The lowest level of charges 4 and −1 in a plane at R = 0.08, by local energies

In atomic units and in the 2D continuum, one electron has h = −∇²/2 − 4/r₁ + 1/r₂, with the two centres fixed 0.08 apart. Bound its lowest energy E.

Final and intermediate bounds are rounded outwards (lower ones down, upper ones up), with their coefficients and those of P rounded in the safe direction. Gaps come from the printed bounds.

1. One centre. Dropping 1/r₂ leaves an atom, whose lowest level here has n = 1/2: E ≥ −4²/(1/2) = −32.

2. Separation. Put ξ = (r₁ + r₂)/0.08, η = (r₂ − r₁)/0.08, x = (1 − η)/2 and ψ = (ξ + c)^σ·e^(βη − pξ)P(x), with σ = 0.24/(2p) − 1/2. Then hψ/ψ + 2p²/0.08² = (GP/P − f)/(2r₁r₂), where y = 1/(ξ + c),
f = σ[2pc + σ − 2(p(c² − 1) + c(σ − 1/2))y + (σ − 1)(c² − 1)y²] and GP = x(1 − x)(4(p² − β²)P + 4βP′ − P″) + (1 − 2x)((β − 0.4)P − (1/2)P′).
By Barta's inequality, P > 0 and GP ≥ P·max f prove that h is at least −2p²/R², with R the distance between the centres. P comes from the power series, and a polynomial is nonnegative on [0, 1] if its coefficients' running sums are.
At p = 0.271, σ = 0.24/0.542 − 1/2 ≈ −0.057196, and c = 1.8 gives f ≤ −0.0525 − 0.0452y + 0.1355y² ≤ −0.0513 for 0 < y ≤ 1/2.8.
With β = 0.225, P = 1 − 0.248x has GP + 0.0513P = 0.0003 + 0.0007416x + 0.022502528x² + 0.022633472x³, with running sums 0.0003, 0.0010416, 0.023544128, 0.0461776.
So E ≥ −2·0.271²/0.08² ≥ −22.9504.
At p = 0.2653, σ = 0.24/0.5306 − 1/2 ≈ −0.047682, and c = 1.77 gives f ≤ −0.04250 − 0.03848y + 0.10655y² ≤ −0.0425 for 0 < y ≤ 1/2.77.
With β = 0.125, P = 1 − 0.465x + 0.0598x² − 0.0079x³ has GP + 0.0425P = 0.00024886x + 0.0002082326x² + 0.006927031728x³ − 0.007323761572x⁴ + 0.001730387244x⁵, with running sums 0, 0.00024886, 0.0004570926, 0.007384124328, 0.000060362756, 0.00179075.
So E ≥ −2·0.2653²/0.08² ≥ −21.9951.

3. The reverse inequality. If GP ≤ fP everywhere, ψ is a trial state with energy at most −2p²/0.08². With c = 1.77, p = 0.2632 gives f ≥ −0.039122 − 0.035403y + 0.098146y² ≥ −0.04232.
With β = 0.2, P = 1 − 0.31536x − 0.00027x² − 0.00391x³ − 0.00048x⁴ has GP + 0.04232P = −0.0000150752x − 0.0000250837056x² − 0.0000173900736x³ − 0.0017465465344x⁴ + 0.0017456425728x⁵ + 0.0000562065408x⁶, with running sums 0, −0.0000150752, −0.0000401589056, −0.0000575489792, −0.0018040955136, −0.0000584529408, −0.0000022464.
So E ≤ −2·0.2632²/0.08² = −21.6482.

Result: −21.9951 ≤ E ≤ −21.6482. Relative to the trial state's total binding, 21.6482, the gaps are 47.8% (one centre), 6.0% (P of degree 1) and 1.6% (P of degree 3). Numerical separation gives −21.8093 (uncertified), 0.1858 above the lower bound and 0.1611 below the upper. At p = 0.2653, the best functions of ξ and η would have max f ≈ −0.043999 and min GP/P ≈ −0.041845 (uncertified), where the proof has −0.0425 for both.
With the centres' own energy −4/0.08, the total lies between −71.9951 and −71.6482, at least 39.6482 below the separated limit −32.

Second case. One electron has h = −∇²/2 − 4/r₁ + 1/r₂, with the two centres fixed 0.16 apart.

1. One centre. As in the last case.

2. Separation. Put ξ = (r₁ + r₂)/0.16, η = (r₂ − r₁)/0.16, x = (1 − η)/2 and ψ = (ξ + c)^σ·e^(βη − pξ)P(x), with σ = 0.48/(2p) − 1/2. Then hψ/ψ + 2p²/0.16² = (GP/P − f)/(2r₁r₂), where y = 1/(ξ + c),
f = σ[2pc + σ − 2(p(c² − 1) + c(σ − 1/2))y + (σ − 1)(c² − 1)y²] and GP = x(1 − x)(4(p² − β²)P + 4βP′ − P″) + (1 − 2x)((β − 0.8)P − (1/2)P′).
At p = 0.581, σ = 0.48/1.162 − 1/2 ≈ −0.086919, and c = 1.43 gives f ≤ −0.1368 − 0.0403y + 0.0988y² ≤ −0.1366 for 0 < y ≤ 1/2.43.
With β = 0.5, P = 1 − 0.33x has GP + 0.1366P = 0.0016 + 0.014166x − 0.00382452x² + 0.11558052x³, with running sums 0.0016, 0.015766, 0.01194148, 0.127522.
So E ≥ −2·0.581²/0.16² ≥ −26.3720.
At p = 0.574, σ = 0.48/1.148 − 1/2 ≈ −0.081882, and c = 1.43 gives f ≤ −0.1277 − 0.0380y + 0.0926y² ≤ −0.1276 for 0 < y ≤ 1/2.43.
With β = 0.4, P = 1 − 0.545x + 0.069x² − 0.018x³ has GP + 0.1276P = 0.0001 + 0.002362x + 0.00164272x² + 0.007136256x³ + 0.013022352x⁴ + 0.012202272x⁵, with running sums 0.0001, 0.002462, 0.00410472, 0.011240976, 0.024263328, 0.0364656.
So E ≥ −2·0.574²/0.16² ≥ −25.7404.
At p = 0.572, σ = 0.48/1.144 − 1/2 ≈ −0.080420, and c = 1.43 gives f ≤ −0.12509 − 0.03736y + 0.09079y² ≤ −0.12508 for 0 < y ≤ 1/2.43.
With β = 0.2, P = 1 − 0.9499x + 0.3633x² − 0.1011x³ + 0.0185x⁴ − 0.003x⁵ has GP + 0.12508P = 0.00003 + 0.000142508x + 0.0003112376x² − 0.0003254728x³ + 0.0017609816x⁴ + 0.0148135856x⁵ − 0.016297824x⁶ + 0.003446208x⁷, with running sums 0.00003, 0.000172508, 0.0004837456, 0.0001582728, 0.0019192544, 0.01673284, 0.000435016, 0.003881224.
So E ≥ −2·0.572²/0.16² ≥ −25.5613.

3. The reverse inequality. If GP ≤ fP everywhere, ψ is a trial state with energy at most −2p²/0.16². With c = 1.43, p = 0.5694 gives f ≥ −0.121680 − 0.036472y + 0.088468y² ≥ −0.12544.
With β = 0.5, P = 1 − 0.3491x − 0.0298x² − 0.0193x³ − 0.0064x⁴ − 0.002x⁵ − 0.0005x⁶ has GP + 0.12544P = −0.00001 − 0.000095664x − 0.000209277104x² − 0.000421857008x³ − 0.00014572888x⁴ − 0.001961315824x⁵ − 0.003806512064x⁶ + 0.00614529816x⁷ + 0.00014843272x⁸, with running sums −0.00001, −0.000105664, −0.000314941104, −0.000736798112, −0.000882526992, −0.002843842816, −0.00665035488, −0.00050505672, −0.000356624.
So E ≤ −2·0.5694²/0.16² ≤ −25.3294.

Result: −25.5613 ≤ E ≤ −25.3294. Relative to the trial state's total binding, 25.3294, the gaps are 26.3% (one centre), 4.1% (P of degree 1), 1.6% (P of degree 3) and 0.92% (P of degree 5). Numerical separation gives −25.4618 (uncertified). At p = 0.572, the best functions of ξ and η would have max f ≈ −0.126356 and min GP/P ≈ −0.124373 (uncertified), where the proof has −0.12508 for both.
With the centres' own energy −4/0.16, the total lies between −50.5613 and −50.3294, at least 18.3294 below the separated limit −32.